Model of an ion on its third red and first blue sidebands with a Kerr term: lowest level of a sector

A doublet (σz = ±1, σ₊ = σ₋† = |↑⟩⟨↓|) couples to an untruncated oscillator a. In units of a's quantum,
H = a†a + 0.1σz + 0.1a†²a² + 0.1(a³σ₊ + a†³σ₋) + 0.8(a†σ₊ + aσ₋).
Enclose the lowest energy E among the states that H connects to |0,↓⟩ (no quanta).

Bounds, which may include a small safety margin, are rounded outwards (lower ones down, upper ones up). Gaps, misses and percentage errors come from the printed numbers.

a³σ₊ annihilates |0,↓⟩, and a†σ₊ and a†³σ₋ alternately generate |0,↓⟩, |1,↑⟩, |4,↓⟩, |5,↑⟩, |8,↓⟩, …. In this chain d(n) = ⟨n|H|n⟩ and β(n) = ⟨n−1|H|n⟩², counting sites from 0.
|4j,↓⟩: d(2j) = 4j − 0.1 + 0.1(4j)(4j−1) = 1.6j² + 3.6j − 0.1, β(2j) = 0.01(4j)(4j−1)(4j−2).
|4j+1,↑⟩: d(2j+1) = (4j+1) + 0.1 + 0.1(4j+1)(4j) = 1.6j² + 4.4j + 1.1, β(2j+1) = 0.64(4j+1).
Thus d = −0.1, 1.1, 5.1, 7.1, 13.5, 16.3, 25.1, 28.7, … and β = 0, 0.64, 0.24, 3.2, 3.36, 5.76, 13.2, 8.32, ….

For any weight q > 0, a link can lower the energy by at most qψ(n)² + (β/q)ψ(n−1)², by a completed square. So H ≥ diag R, with R(n) = d(n) − q(n) − β(n+1)/q(n+1) and q(0) = 0. The weights q(2j) = 0.1(4j)(4j−1) and q(2j+1) = 1.25(4j+1) give
R(2j) = 1.6j² + 3.6j − 0.1 − 0.1(4j)(4j−1) − 0.512 = 4j − 0.612,
R(2j+1) = 1.6j² + 4.4j + 1.1 − 1.25(4j+1) − 0.1(4j+2) = 1.6j² − j − 0.35.
So R = −0.612, −0.35, 3.388, 0.25, 7.388, … and E ≥ R(0) = −0.612.

Now keep sites 0 to 3 exact. Beyond site 3, R(n) ≥ R(5) = 4.05 ≥ x = −0.511, so there the pivots of H − x, eliminated inwards by p(n) = d(n) − x − β(n+1)/p(n+1), are at least q(n). From q(4) = 5.6, rounding down:
p(3): 7.611 − 3.36/5.6 → 7.011
p(2): 5.611 − 3.2/7.011 → 5.154
p(1): 1.611 − 0.24/5.154 → 1.564
p(0): 0.411 − 0.64/1.564 → 0.001
All are positive, so E ≥ −0.511. The state ψ = (20, −10, 1) has Σψ² = 501 and Σdψ² = −40 + 110 + 5.1 = 75.1, and the links subtract 2(200√0.64 + 10√0.24) ≥ 329.79, so ⟨H⟩ ≤ (75.1 − 329.79)/501 ≤ −0.508.

The coupling lowers the level by S = d(0) − E ≈ 0.409. Each row is a separate certificate, whose pivots keep more digits than the worked ones.
last site kept | lower (pivots) | upper (chain cut there) | gap/S | time
1 | −0.544 | −0.499 | 0.11 | 5 ms
2 | −0.50960 | −0.50870 | 0.0022 | 3 ms
3 | −0.509492 | −0.509424 | 1.7e-4 | 8 ms
4 | −0.50945041 | −0.50944940 | 2.5e-6 | 6 ms
5 | −0.509450106 | −0.509450062 | 1.1e-7 | 4 ms

The bound −0.612 misses by 25% of S, of which 60% is ⟨R⟩ − R(0) and 40% the dropped squares. Uncertified, ⟨a†a⟩ ≈ 0.215 and ⟨σz⟩ ≈ −0.585.

Second-order perturbation theory about site 0 gives −0.1 − 0.64/1.2 ≈ −0.633, which is too low by 30% of S. Fourth order adds (0.64/1.2²)(0.64/1.2 − 0.24/5.2) ≈ 0.217, and the sum, −0.416, is too high by 23% of S.

With the couplings scaled by λ, new round weights, and the miss and S taken from each row's upper bound:
λ | bound from the least R | E | its miss/S
0.25 | −0.14000 | [−0.13253, −0.13252] | 23%
0.5 | −0.22800 | [−0.22209, −0.22208] | 4.8%
1.5 | −1.252 | [−0.873, −0.872] | 49%
2 | −2.148 | [−1.279, −1.278] | 74%
3 | −4.71 | [−2.26, −2.25] | 114%